# Squares that vanish on the high-spin state: one Be–O σ bond and one unpaired electron of BeO⁺ at 1.32 Å

BeO⁺, with its nuclei 1.32 Å apart along z. We keep 3 electrons in 3 localized ROHF/cc-pVDZ orbitals of the doublet, and freeze the other 8. Filled in the mean field: 1 = σ(Be–O). Half filled: 2 = p(O). Empty: 3 = σ*(Be–O).

H = Σ h_pq E_pq + ½ Σ (pq|rs) (E_pq E_rs − δ_qr E_ps), where E_pq = a†_p↑ a_q↑ + a†_p↓ a_q↓. It is defined by these rounded integrals, in units of 10 millihartree, with h_pq = h_qp and (pq|rs) = (qp|rs) = (rs|pq). Any others are zero.
h11 = −301, h22 = −222, h33 = −116, h13 = 28
(11|11) = 86, (11|22) = 72, (11|33) = 50, (22|22) = 74, (22|33) = 45, (33|33) = 37
(12|12) = 12, (13|13) = 9, (23|23) = 3
(11|13) = −16, (22|13) = −13, (33|13) = −5
(12|23) = −2

Proved bounds are rounded outwards. Means, estimates and other approximate numbers below are rounded one at a time, so a list of them can miss its exact total in the last digit, and one that shows as zero may just be small.

The determinant |↑↑↑⟩, with every spin up, is the only one with its spin, so it is an exact eigenstate. Its energy is E₀ = −301 − 222 − 116 + 72 + 50 + 45 − 12 − 9 − 3 = −496. Is it the lowest state of 3 electrons, and by how much? The aim is to decide that by writing H − E₀ as a sum of squares |A|² = A†A with nothing left over.

Let E be the lowest energy. Diagonalizing in floating point puts it below E₀, so first prove that.

## A trial state

H is small enough to diagonalize numerically, so we use the ground state and its energy to choose a short trial state, allowing up to seven configurations and 26 determinants in all. For an upper bound, mix these configurations, where |2↑0⟩ means a†_1↑ a†_1↓ a†_2↑ acting on the vacuum, and so on:
φ1 = |2↑0⟩
φ2 = |0↑2⟩
The determinant |2↑0⟩ has the energy −2·301 − 222 + 86 + 2·72 − 12 = −606. By the Slater–Condon rules, the lower triangle of ⟨φi|H + 606|φj⟩ is
φ1: 0
φ2: 9, 276
Take ψ = 20 φ1 − φ2. Then ⟨ψ|H + 606|ψ⟩ = −84 and ⟨ψ|ψ⟩ = 401, so E ≤ −606 − 84/401 ≤ −606.20.

That is at least 110.2 below E₀, so the high-spin state isn't the ground state, and something must be left over. The same squares will then bound how much lower the other spins can be.

## Which squares can appear

The squares must add up to zero in this state, so each A must annihilate it. Write E12 for E_pq with p = 1 and q = 2, n1 = E11 and T12 = E12 + E21. The state has no singlet pair to remove and no room to add one, so P_pp = a_p↓ a_p↑ and P_pq = a_q↓ a_p↑ + a_p↓ a_q↑ annihilate it, and so do their adjoints. No electron can move either, so E_pq − δ_pq annihilates it too. Operators that remove a triplet pair don't, so the repulsion of triplet pairs has to be disposed of in some other way. Between the pairs pq and rs it is (pr|qs) − (ps|qr), with the lower triangle
12: 60
13: 0, 41
23: 11, 0, 42

## Cancelling the triplet repulsion

Each electron has two partners, so for any symmetric matrix λ we may subtract λ(1) + λ(2) from the repulsion of every pair if we add 2 λ to h. With three orbitals, λ has just as many elements as the triplet matrix, and cancels it exactly. The diagonal needs λ_pp + λ_qq = (pp|qq) − (pq|pq), and the rest λ_pq = (pq|rr) − (pr|rq), where r is the third orbital:
λ11 = 29.5, λ22 = 30.5, λ33 = 11.5, λ13 = −11

What remains is H − E₀ = Σ M_xy P_x†P_y + f. Between the pairs pq and rs, M is half of (pr|qs) + (ps|qr) for the shifted repulsion:
P11: 27
P22: 12, 13
P33: 9, 3, 14
P12: 0, 0, 0, 12
P13: −5, −2, 6, 0, 9
P23: 0, 0, 0, −2, 0, 3
The one-electron part f vanishes in the high-spin state. With its highest level taken as zero, it is
f = 217 − 149 n1 − 68 n2 + 6 T13

## Paying for the one-electron part

Let N_s = Σ |P_pp|² + ½ Σ_{p<q} |P_pq|² count the singlet pairs. It equals (3.75 − S(S + 1))/2 for total spin S, and so does the same sum for the adjoints. Call the margin of a matrix the largest γ for which its quadratic form is still a sum of squares after subtracting γ N_s. It is the lowest eigenvalue between normalized pairs, which we round down and check exactly. M has the margin 1.76, but f favours pairing the electrons in its lowest eigenvectors, and has to be paid for first.

The squares of the adjoints supply one-electron terms. For different p, q and r,
P_pp P_pp† − P_pp† P_pp = 1 − n_p
P_pq P_pq† − P_pq† P_pq = 2 − n_p − n_q
P_pq P_pp† − P_pp† P_pq = −E_pq
P_rq P_rp† − P_rp† P_rq = −E_pq
So look for a symmetric Q with Σ Q_xy (P_y P_x† − P_x† P_y) = f, up to a multiple of the fixed number of electrons. Then what remains is Σ Q_xy P_y P_x† + Σ (M − Q)_xy P_x†P_y. The simplest solution pays for each level with its own P_pp, and for each hop with the P_pp of the lower of its two orbitals:
Q(P11, P11) = 149, Q(P22, P22) = 68, Q(P11, P13) = −6
Q has the margin −0.49 and M − Q has −124.61, so H − E₀ ≥ −125.1 N_s.

There are more unknowns than equations, so the other pairs can share the load. A numerical search for the largest total margin reaches about −73.66 (computed, not proved), and its rounded Q is
Q(P11, P11) = 100.4, Q(P22, P22) = 19.7, Q(P33, P33) = 0.2, Q(P12, P12) = 48.8, Q(P13, P13) = 0.3, Q(P11, P22) = 11.7, Q(P11, P33) = 4.7, Q(P11, P13) = −4.9, Q(P22, P33) = 0.5, Q(P33, P13) = −0.2, Q(P12, P23) = −0.9
Q has the margin −0.04 and M − Q has −73.67, so H − E₀ ≥ −73.71 N_s.

## Result

So it is proved that the ground state of this Hamiltonian lies between 110.2 and 110.57 below the high-spin state, and that each spin obeys the bound in the table.
The last column comes from diagonalizing in floating point, and isn't part of the proof.

| S | N_s | lower bound on its energy minus E₀ | computed |
| --- | --- | --- | --- |
| 1/2 | 1.5 | −110.565 | −110.34 |

# The same method for one Be–O σ bond and one unpaired electron of BeO⁺ at 1.95 Å

BeO⁺, with its nuclei 1.95 Å apart along z. We keep 3 electrons in 3 localized ROHF/cc-pVDZ orbitals of the doublet, and freeze the other 8. Filled in the mean field: 1 = σ(Be–O). Half filled: 2 = p(O). Empty: 3 = σ*(Be–O).

H = Σ h_pq E_pq + ½ Σ (pq|rs) (E_pq E_rs − δ_qr E_ps), where E_pq = a†_p↑ a_q↑ + a†_p↓ a_q↓. It is defined by these rounded integrals, in units of 10 millihartree, with h_pq = h_qp and (pq|rs) = (qp|rs) = (rs|pq). Any others are zero.
h11 = −206, h22 = −196, h33 = −140, h13 = 33
(11|11) = 63, (11|22) = 59, (11|33) = 50, (22|22) = 80, (22|33) = 48, (33|33) = 44
(12|12) = 4, (13|13) = 15, (23|23) = 2
(11|13) = −14, (22|13) = −20, (33|13) = −8
(12|23) = −2

The determinant |↑↑↑⟩, with every spin up, is the only one with its spin, so it is an exact eigenstate. Its energy is E₀ = −206 − 196 − 140 + 59 + 50 + 48 − 4 − 15 − 2 = −406. Is it the lowest state of 3 electrons, and by how much? The aim is to decide that by writing H − E₀ as a sum of squares |A|² = A†A with nothing left over.

Let E be the lowest energy. Diagonalizing in floating point puts it below E₀, so first prove that.

## A trial state

H is small enough to diagonalize numerically, so we use the ground state and its energy to choose a short trial state, allowing up to seven configurations and 26 determinants in all. For an upper bound, mix these configurations, where |2↑0⟩ means a†_1↑ a†_1↓ a†_2↑ acting on the vacuum, and so on:
φ1 = |2↑0⟩
φ2 = |0↑2⟩
The determinant |2↑0⟩ has the energy −2·206 − 196 + 63 + 2·59 − 4 = −431. By the Slater–Condon rules, the lower triangle of ⟨φi|H + 431|φj⟩ is
φ1: 0
φ2: 15, 93
Take ψ = 10 φ1 − 2 φ2. Then ⟨ψ|H + 431|ψ⟩ = −228 and ⟨ψ|ψ⟩ = 104, so E ≤ −431 − 228/104 ≤ −433.19.

That is at least 27.19 below E₀, so the high-spin state isn't the ground state, and something must be left over.

## Which squares can appear

The state has no singlet pair to remove and no room to add one, so P_pp = a_p↓ a_p↑ and P_pq = a_q↓ a_p↑ + a_p↓ a_q↑ annihilate it, and so do their adjoints. Operators that remove a triplet pair don't, so the repulsion of triplet pairs has to be disposed of in some other way. Between the pairs pq and rs it is (pr|qs) − (ps|qr), with the lower triangle
12: 55
13: 0, 35
23: 18, 0, 46

## Cancelling the triplet repulsion

Each electron has two partners, so for any symmetric matrix λ we may subtract λ(1) + λ(2) from the repulsion of every pair if we add 2 λ to h. The diagonal needs λ_pp + λ_qq = (pp|qq) − (pq|pq), and the rest λ_pq = (pq|rr) − (pr|rq), where r is the third orbital:
λ11 = 22, λ22 = 33, λ33 = 13, λ13 = −18

What remains is H − E₀ = Σ M_xy P_x†P_y + f. Between the pairs pq and rs, M is half of (pr|qs) + (ps|qr) for the shifted repulsion:
P11: 19
P22: 4, 14
P33: 15, 2, 18
P12: 0, 0, 0, 4
P13: 4, −2, 10, 0, 15
P23: 0, 0, 0, −2, 0, 2
The one-electron part f vanishes in the high-spin state. With its highest level taken as zero, it is
f = 64 − 48 n1 − 16 n2 − 3 T13

## Paying for the one-electron part

Let N_s = Σ |P_pp|² + ½ Σ_{p<q} |P_pq|² count the singlet pairs. It equals (3.75 − S(S + 1))/2 for total spin S, and so does the same sum for the adjoints. M has the margin 1.52, but f favours pairing the electrons in its lowest eigenvectors, and has to be paid for first.

The simplest solution pays for each level with its own P_pp, and for each hop with the P_pp of the lower of its two orbitals:
Q(P11, P11) = 48, Q(P22, P22) = 16, Q(P11, P13) = 3
Q has the margin −0.38 and M − Q has −33.81, so H − E₀ ≥ −34.19 N_s.

A numerical search for the largest total margin reaches about −18.91 (computed, not proved), and its rounded Q is
Q(P11, P11) = 36.4, Q(P22, P22) = 4.7, Q(P33, P33) = 1.7, Q(P12, P12) = 13.3, Q(P13, P13) = 0.3, Q(P11, P22) = 3.6, Q(P11, P33) = 7.9, Q(P11, P13) = 3.1, Q(P22, P33) = 0.7, Q(P33, P13) = 0.7, Q(P12, P23) = −0.8
Q has the margin −0.1 and M − Q has −18.88, so H − E₀ ≥ −18.98 N_s.

## Result

So it is proved that the ground state of this Hamiltonian lies between 27.19 and 28.47 below the high-spin state, and that each spin obeys the bound in the table.
The last column comes from diagonalizing in floating point, and isn't part of the proof.

| S | N_s | lower bound on its energy minus E₀ | computed |
| --- | --- | --- | --- |
| 1/2 | 1.5 | −28.47 | −27.61 |

# The same method for one Be–O σ bond and one unpaired electron of BeO⁺ at 2.70 Å

BeO⁺, with its nuclei 2.70 Å apart along z. We keep 3 electrons in 3 localized ROHF/cc-pVDZ orbitals of the doublet, and freeze the other 8. Filled in the mean field: 1 = σ(Be–O). Half filled: 2 = p(O). Empty: 3 = σ*(Be–O).

H = Σ h_pq E_pq + ½ Σ (pq|rs) (E_pq E_rs − δ_qr E_ps), where E_pq = a†_p↑ a_q↑ + a†_p↓ a_q↓. It is defined by these rounded integrals, in units of 10 millihartree, with h_pq = h_qp and (pq|rs) = (qp|rs) = (rs|pq). Any others are zero.
h11 = −148, h22 = −177, h33 = −141, h13 = 33
(11|11) = 41, (11|22) = 46, (11|33) = 41, (22|22) = 84, (22|33) = 50, (33|33) = 44
(12|12) = 2, (13|13) = 18, (23|23) = 2
(11|13) = −9, (22|13) = −26, (33|13) = −12
(12|23) = −2

The determinant |↑↑↑⟩, with every spin up, is the only one with its spin, so it is an exact eigenstate. Its energy is E₀ = −148 − 177 − 141 + 46 + 41 + 50 − 2 − 18 − 2 = −351. Is it the lowest state of 3 electrons, and by how much? The aim is to decide that by writing H − E₀ as a sum of squares |A|² = A†A with nothing left over.

Let E be the lowest energy. Diagonalizing in floating point puts it below E₀, so first prove that.

## A trial state

H is small enough to diagonalize numerically, so we use the ground state and its energy to choose a short trial state, allowing up to seven configurations and 26 determinants in all. For an upper bound, mix these configurations, where |2↑0⟩ means a†_1↑ a†_1↓ a†_2↑ acting on the vacuum, and so on:
φ1 = |2↑0⟩
φ2 = |0↑2⟩
φ3 = |↑↑↓⟩ − 2|↑↓↑⟩ + |↓↑↑⟩
The determinant |2↑0⟩ has the energy −2·148 − 177 + 41 + 2·46 − 2 = −342. By the Slater–Condon rules, the lower triangle of ⟨φi|H + 342|φj⟩ is
φ1: 0
φ2: 18, 25
φ3: 6, −6, −18
Take ψ = 20 φ1 − 11 φ2 − 4 φ3. Then ⟨ψ|H + 342|ψ⟩ = −6671 and ⟨ψ|ψ⟩ = 617, so E ≤ −342 − 6671/617 ≤ −352.81.

That is at least 1.81 below E₀, so the high-spin state isn't the ground state, and something must be left over.

## Which squares can appear

The state has no singlet pair to remove and no room to add one, so P_pp = a_p↓ a_p↑ and P_pq = a_q↓ a_p↑ + a_p↓ a_q↑ annihilate it, and so do their adjoints. Operators that remove a triplet pair don't, so the repulsion of triplet pairs has to be disposed of in some other way. Between the pairs pq and rs it is (pr|qs) − (ps|qr), with the lower triangle
12: 44
13: 0, 23
23: 24, 0, 48

## Cancelling the triplet repulsion

Each electron has two partners, so for any symmetric matrix λ we may subtract λ(1) + λ(2) from the repulsion of every pair if we add 2 λ to h. The diagonal needs λ_pp + λ_qq = (pp|qq) − (pq|pq), and the rest λ_pq = (pq|rr) − (pr|rq), where r is the third orbital:
λ11 = 9.5, λ22 = 34.5, λ33 = 13.5, λ13 = −24

What remains is H − E₀ = Σ M_xy P_x†P_y + f. Between the pairs pq and rs, M is half of (pr|qs) + (ps|qr) for the shifted repulsion:
P11: 22
P22: 2, 15
P33: 18, 2, 17
P12: 0, 0, 0, 2
P13: 15, −2, 12, 0, 18
P23: 0, 0, 0, −2, 0, 2
The one-electron part f vanishes in the high-spin state. With its highest level taken as zero, it is
f = 27 − 21 n1 − 6 n3 − 15 T13

## Paying for the one-electron part

Let N_s = Σ |P_pp|² + ½ Σ_{p<q} |P_pq|² count the singlet pairs. It equals (3.75 − S(S + 1))/2 for total spin S, and so does the same sum for the adjoints. M has the margin 0, but f favours pairing the electrons in its lowest eigenvectors, and has to be paid for first.

The simplest solution pays for each level with its own P_pp, and for each hop with the P_pp of the lower of its two orbitals:
Q(P11, P11) = 21, Q(P33, P33) = 6, Q(P11, P13) = 15
Q has the margin −13.17 and M − Q has −14.97, so H − E₀ ≥ −28.14 N_s.

A numerical search for the largest total margin reaches about −1.47 (computed, not proved), and its rounded Q is
Q(P11, P11) = 18.5, Q(P22, P22) = 3.1, Q(P33, P33) = 5.3, Q(P12, P12) = 2.3, Q(P13, P13) = 6.1, Q(P23, P23) = 0.5, Q(P11, P22) = 1.3, Q(P11, P33) = 9.9, Q(P11, P13) = 10.5, Q(P22, P33) = 0.7, Q(P33, P13) = 5.6, Q(P12, P23) = −1.1
Q has the margin −0.05 and M − Q has −1.51, so H − E₀ ≥ −1.56 N_s.

## Result

So it is proved that the ground state of this Hamiltonian lies between 1.81 and 2.34 below the high-spin state, and that each spin obeys the bound in the table.
The last column comes from diagonalizing in floating point, and isn't part of the proof.

| S | N_s | lower bound on its energy minus E₀ | computed |
| --- | --- | --- | --- |
| 1/2 | 1.5 | −2.34 | −1.86 |

# The same method for the four half-filled orbitals of VCl at 5.50 Å, taken as a quintet

VCl, with its nuclei 5.50 Å apart along z. We keep 4 electrons in 4 localized ROHF/def2-TZVP orbitals of the quintet, and freeze the other 36. Half filled in the mean field: 1 = d(V), 2 = dyz(V), 3 = dxy(V), 4 = s(V). Only the repulsion integrals that round to at least 3 millihartree in size are kept, and the mean field of the others is included in h.

H = Σ h_pq E_pq + ½ Σ (pq|rs) (E_pq E_rs − δ_qr E_ps), where E_pq = a†_p↑ a_q↑ + a†_p↓ a_q↓. It is defined by these rounded integrals, in millihartree, with h_pq = h_qp and (pq|rs) = (qp|rs) = (rs|pq). Any others are zero.
h11 = −2351, h22 = −2352, h33 = −2352, h44 = −1429, h14 = −37
(11|11) = 748, (11|22) = 690, (11|33) = 690, (11|44) = 352, (22|22) = 749, (22|33) = 690, (22|44) = 353, (33|33) = 748, (33|44) = 352, (44|44) = 284
(12|12) = 29, (13|13) = 29, (14|14) = 9, (23|23) = 29, (24|24) = 9, (34|34) = 9
(11|14) = 16, (22|14) = 16, (33|14) = 12, (44|14) = 4
(12|24) = 3

The determinant |↑↑↑↑⟩, with every spin up, is the only one with its spin, so it is an exact eigenstate. Its energy is E₀ = −2351 − 2352 − 2352 − 1429 + 690 + 690 + 352 + 690 + 353 + 352 − 29 − 29 − 9 − 29 − 9 − 9 = −5471. Is it the lowest state of 4 electrons, and by how much? The aim is to decide that by writing H − E₀ as a sum of squares |A|² = A†A with nothing left over.

Diagonalizing in floating point finds no lower state, so try to prove that there is none.

## Which squares can appear

The state has no singlet pair to remove and no room to add one, so P_pp = a_p↓ a_p↑ and P_pq = a_q↓ a_p↑ + a_p↓ a_q↑ annihilate it, and so do their adjoints. Operators that remove a triplet pair don't, so the repulsion of triplet pairs has to be disposed of in some other way. Between the pairs pq and rs it is (pr|qs) − (ps|qr), with the lower triangle
12: 661
13: 0, 661
14: 0, 0, 343
23: 0, 0, 0, 661
24: −13, 0, 0, 0, 344
34: 0, −12, 0, 0, 0, 343

## Cancelling the triplet repulsion

Each electron has three partners, so for any symmetric matrix λ we may subtract λ(1) + λ(2) from the repulsion of every pair if we add 3 λ to h. The least-squares choice is λ = (v − tr v/6)/2, where v_pq = Σ_r ((pq|rr) − (pr|rq)) is the mean field. Rounded, it is
λ11 = 330, λ22 = 331, λ33 = 330, λ44 = 13, λ14 = 13

That leaves a much smaller triplet repulsion w,
12: 0
13: 0, 1
14: 0, 0, 0
23: 0, 0, 0, 0
24: 0, 0, 0, 0, 0
34: 0, 1, 0, 0, 0, 0
Take w_pq,rs to be antisymmetric in p, q and in r, s. Up to one-electron terms, this repulsion is ¼ Σ w_pq,rs (E_rp − δ_rp)†(E_qs − δ_qs), summed over all four indices, which is a quadratic form in operators that annihilate the state. Its lowest eigenvalue is at least −0.5, so it becomes a sum of squares when 0.5 Σ |E_pq − δ_pq|² is added. That sum is four times the number of singlet pairs, so 2 comes off the energy of every singlet pair. The one-electron terms, ¾ Σ w_pr,qr E_pq, are 0.75 n1 + 0.75 n3 − 0.75 T14, and they join h.

What remains is H − E₀ ≥ Σ M_xy P_x†P_y + f. Between the pairs pq and rs, M is half of (pr|qs) + (ps|qr) for the shifted repulsion, less 2 on the diagonal for each P_pp and 1 for each P_pq, as those have the squared norm 2:
P11: 86
P22: 29, 85
P33: 29, 29, 86
P44: 9, 9, 9, 256
P12: 0, 0, 0, 0, 28
P13: 0, 0, 0, 0, 0, 28.5
P14: 3, 3, 0, −9, 0, 0, 8
P23: 0, 0, 0, 0, 0, 0, 0, 28
P24: 0, 0, 0, 0, 3, 0, 0, 0, 8
P34: 0, 0, 0, 0, 0, −0.5, 0, 0, 0, 8
The one-electron part f vanishes in the high-spin state. With its highest level taken as zero, it is
f = 34.5 − 1.25 n1 − 2.25 n3 − 31 n4 + 1.25 T14

## Paying for the one-electron part

Let N_s = Σ |P_pp|² + ½ Σ_{p<q} |P_pq|² count the singlet pairs. It equals (6 − S(S + 1))/2 for total spin S, and so does the same sum for the adjoints. M has the margin 14.7, but f favours pairing the electrons in its lowest eigenvectors, and has to be paid for first.

The simplest solution pays for each level with its own P_pp, and for each hop with the P_pp of the lower of its two orbitals:
Q(P11, P11) = 1.25, Q(P33, P33) = 2.25, Q(P44, P44) = 31, Q(P44, P14) = −1.25
Q has the margin −0.2 and M − Q has 14.8, so H − E₀ ≥ 14.6 N_s.

A numerical search for the largest total margin reaches about 14.8 (computed, not proved), and its rounded Q gains nothing over the simplest solution, so we keep the simplest one.

## Result

So it is proved that the multiplet with S = 2 is the only ground state of this Hamiltonian, as Hund's first rule would suggest, with the energy −5471 exactly, and that every other spin lies above it by at least the amount in the table. Only these orbitals take part, and they were optimized for one spin, so this doesn't settle the molecule's own spin.
The last column comes from diagonalizing in floating point, and isn't part of the proof.

| S | N_s | lower bound on its energy minus E₀ | computed |
| --- | --- | --- | --- |
| 1 | 2 | 29.2 | 35.1 |
| 0 | 3 | 43.8 | 112.8 |